Six neutrons in the 0k17/2 shell with a Gaussian force: bounds on the lowest I = 17 level

Six neutrons occupy one j = 17/2 orbit, a finite basis of 18 states. In MeV,
H = −2 n₀ − 0.68 n₂ − 0.35 n₄ − 0.24 n₆ − 0.18 n₈ − 0.14 n₁₀ − 0.11 n₁₂ − 0.09 n₁₄ − 0.07 n₁₆,
where n_J counts the pairs of angular momentum J = 0, 2, …, 16. The pair energies come, scaled and rounded, from an attraction ∝ exp(−r²/μ²) that acts only in even partial waves, with μ = 0.5 in units of the oscillator length. Bound E, the lowest of the 26 levels with total spin I = 17.

Bounds are rounded outwards (lower ones down, upper ones up), and the certificate's collected terms down. Gaps and percentages come from the printed numbers.

⟨H⟩ depends only on the mean n_J ≥ 0, so minimizing it under any conditions that every state obeys bounds E from below. There are 6·5/2 = 15 pairs, so E ≥ 15·(−2) = −30. Written as a sum over pairs, I² fixes X = 6 n₂ + 20 n₄ + 42 n₆ + 72 n₈ + 110 n₁₀ + 156 n₁₂ + 210 n₁₄ + 272 n₁₆ at I(I + 1) + 6·4·j(j + 1) = 306 + 1938 = 2244. These sum rules give −14.08, at n₀ = 27/4 and n₁₆ = 33/4.

The square of the rank-k multipole operator (k = 2, …, 17) can't be negative. Recoupled into pairs, it is G_k = 6 + 2 Σ R_k(J) n_J ≥ 0, with R_k(J) = −18{17/2 17/2 J; 17/2 17/2 k} (a 6j symbol). With v particles unpaired (the seniority), the quasi-spin Casimir gives n₀ = (6 − v)(14 − v)/36. The levels divide into 4 with v = 4 and 22 with v = 6, so n₀ ≤ 5/9.

Of these 17 inequalities the minimum violates nine. Each step imposes the violated one that raises the bound most. Only the closest runners-up are named, and bounds come from the unrounded minima.
1. Imposing n₀ ≤ 5/9 gives E ≥ −5.99, at n₀ = 5/9, n₂ ≈ 6.33 and n₁₆ ≈ 8.11. In its place, G₁₇ (which was −7.5) would give −7.27, G₇ (which was −11) would give −7.95 and G₃ (which was −11) would give −8.59.
2. G₁₇ ≈ 6 − 2 n₀ − 1.4316 n₂ − 0.6507 n₄ − 0.1839 n₆ − 0.0311 n₈ − 0.003 n₁₀ − 0.0001 n₁₂ − 3×10⁻⁶ n₁₄ − 2×10⁻⁸ n₁₆ is −4.2 there. Imposing G₁₇ ≥ 0 gives E ≥ −4.60, at n₀ = 5/9, n₂ ≈ 3.33, n₈ ≈ 4.00 and n₁₆ ≈ 7.12. In its place, G₃ (which was −8.5) would give −4.66, G₅ (which was −8.9) would give −5.33 and G₇ (which was −0.49) would give −5.86.
3. G₅ ≈ 6 − 2 n₀ − 0.983 n₂ + 0.4206 n₄ + 0.8345 n₆ + 0.0042 n₈ − 0.7209 n₁₀ − 0.0181 n₁₂ + 0.707 n₁₄ − 0.9303 n₁₆ is −4.99 there. Imposing G₅ ≥ 0 gives E ≥ −4.56, at n₀ = 5/9, n₂ ≈ 2.97, n₆ ≈ 3.46, n₁₄ ≈ 1.58 and n₁₆ ≈ 6.43. In its place, G₇ (which was −1.5) would give −4.58.
4. G₃ = 6 − (9044 n₀ + 7091 n₂ + 3241 n₄ − 994 n₆ − 3766 n₈ − 3595 n₁₀ − 329 n₁₂ + 3640 n₁₄ + 1904 n₁₆)/4522 is −2.99 there. Imposing G₃ ≥ 0 gives E ≥ −4.18, at n₀ = 5/9, n₂ ≈ 2.525, n₈ ≈ 4.158, n₁₄ ≈ 2.929 and n₁₆ ≈ 4.832.
5. G₇ ≈ 6 − 2 n₀ − 0.2706 n₂ + 0.8762 n₄ − 0.1587 n₆ − 0.5775 n₈ + 0.556 n₁₀ − 0.1241 n₁₂ − 0.1484 n₁₄ − 0.4522 n₁₆ is −0.815 there. Imposing G₇ ≥ 0 gives E ≥ −4.18, at n₀ = 5/9, n₂ ≈ 2.02, n₆ ≈ 4.41, n₈ ≈ 0.605, n₁₄ ≈ 0.188 and n₁₆ ≈ 7.22.
6. G₄ = 6 + (14212 n₀ + 9229 n₂ + 763 n₄ − 5474 n₆ − 5126 n₈ + 935 n₁₀ + 5489 n₁₂ + 440 n₁₄ − 6256 n₁₆)/7106 is −0.44 there. Imposing G₄ ≥ 0 gives E ≥ −4.18, at n₀ = 5/9, n₂ ≈ 2.07, n₆ ≈ 3.98, n₈ ≈ 0.893, n₁₀ ≈ 0.0646, n₁₄ ≈ 0.479 and n₁₆ ≈ 6.96.
Now all 17 hold, and G₁₇ is no longer tight. For a certificate, subtract the conditions with rounded multipliers, collect terms, and give all 15 pairs the lowest coefficient:
H ≥ H − 1.1284 (5/9 − n₀) − 0.078011 G₅ − 0.13581 G₃ − 0.027046 G₇ − 0.005187 G₄ − 0.0017531 (X − 2244)
≥ 1.8307 − 0.4003 n₀ − 0.4003 n₂ − 0.3448 n₄ − 0.4003 n₆ − 0.4003 n₈ − 0.4003 n₁₀ − 0.3927 n₁₂ − 0.4003 n₁₄ − 0.4003 n₁₆
≥ 1.8307 − 15·0.4003 ≥ −4.18.
Leaving out one group at a time, the linear program falls to −5.99 without the odd-rank G_k, to −5.85 without seniority and by just 0.002 (before rounding) without the even-rank G_k.

Trial states in this sector bound E from above. One of greatest G₂, with n_J ≈ 0.20, 0.96, 1.46, 1.65, 1.58, 1.10, 1.37, 2.01, 4.67, gives E ≤ −3.06. The best I = 17 vector in 206 determinants (30 ms), with n_J ≈ 0.56, 0.99, 0.80, 1.06, 1.40, 1.87, 2.09, 2.46, 3.78, gives E ≤ −3.54. The best vector's excess of 0.64 MeV over −4.18 comes from the certificate's terms (multiplier times value in the unrounded state), led by 0.13581·2.24 for G₃ (48%), 0.078011·1.98 for G₅ (24%), 0.027046·3.05 for G₇ (13%), 0.0555·0.798 for n₄ (7%) and 0.005187·5.34 for G₄ (4%).

For O of the form a†a†a† (T1) or a†a†a (T2), the three-body terms of O†O + OO† ≥ 0 cancel, which leaves 46 matrix conditions on the n_J, of size ≤ 9. Step 6 violates 17, above all T2 at rank 11/2. That one implies −16 n₀ + 14 n₂ + 41 n₄ + 28 n₆ + 12 n₈ + 14 n₁₀ + 25 n₁₂ + 88 n₁₄ − 61 n₁₆ ≥ 0, where step 6 has −239, and this cut alone gives −4.16. With all 46, a minimum (uncertified) has n_J ≈ 0.56, 1.71, 0.50, 1.34, 1.39, 1.28, 1.32, 2.53, 4.37.
conditions | E ≥ | gap | time
sum rules | −14.08 | 994% | <1 ms
linear program | −4.18 | 60% | 2 ms
+ T1 | −4.18 | 60% | 30 ms
+ T2 | −3.88 | 32% | 70 ms
Gaps to the upper bound are shares of the 1.06 MeV of binding below −2.48, the mean energy of all states. So −3.88 ≤ E ≤ −3.54 MeV, with the lower bound from the T2 row, whose own certificate isn't printed.

Nearby spins have these numbers of levels, two lower bounds and upper bound.
I | levels | linear program | + T1, T2 | E ≤
13 | 33 | −4.40 | −4.10 | −3.75
14 | 37 | −5.21 | −5.01 | −4.69
15 | 31 | −4.29 | −4.00 | −3.78
16 | 34 | −5.10 | −4.91 | −4.68
17 | 26 | −4.18 | −3.88 | −3.54
18 | 29 | −4.12 | −3.82 | −3.57
19 | 22 | −4.05 | −3.76 | −3.25
20 | 23 | −3.98 | −3.69 | −3.23
A further trial vector, of unrestricted spin, puts the ground state at or below −6.61. Run on all 36 possible spins, listed or not, the linear program proves that it has I = 0, the least bound among the rest being −5.57 at I = 2.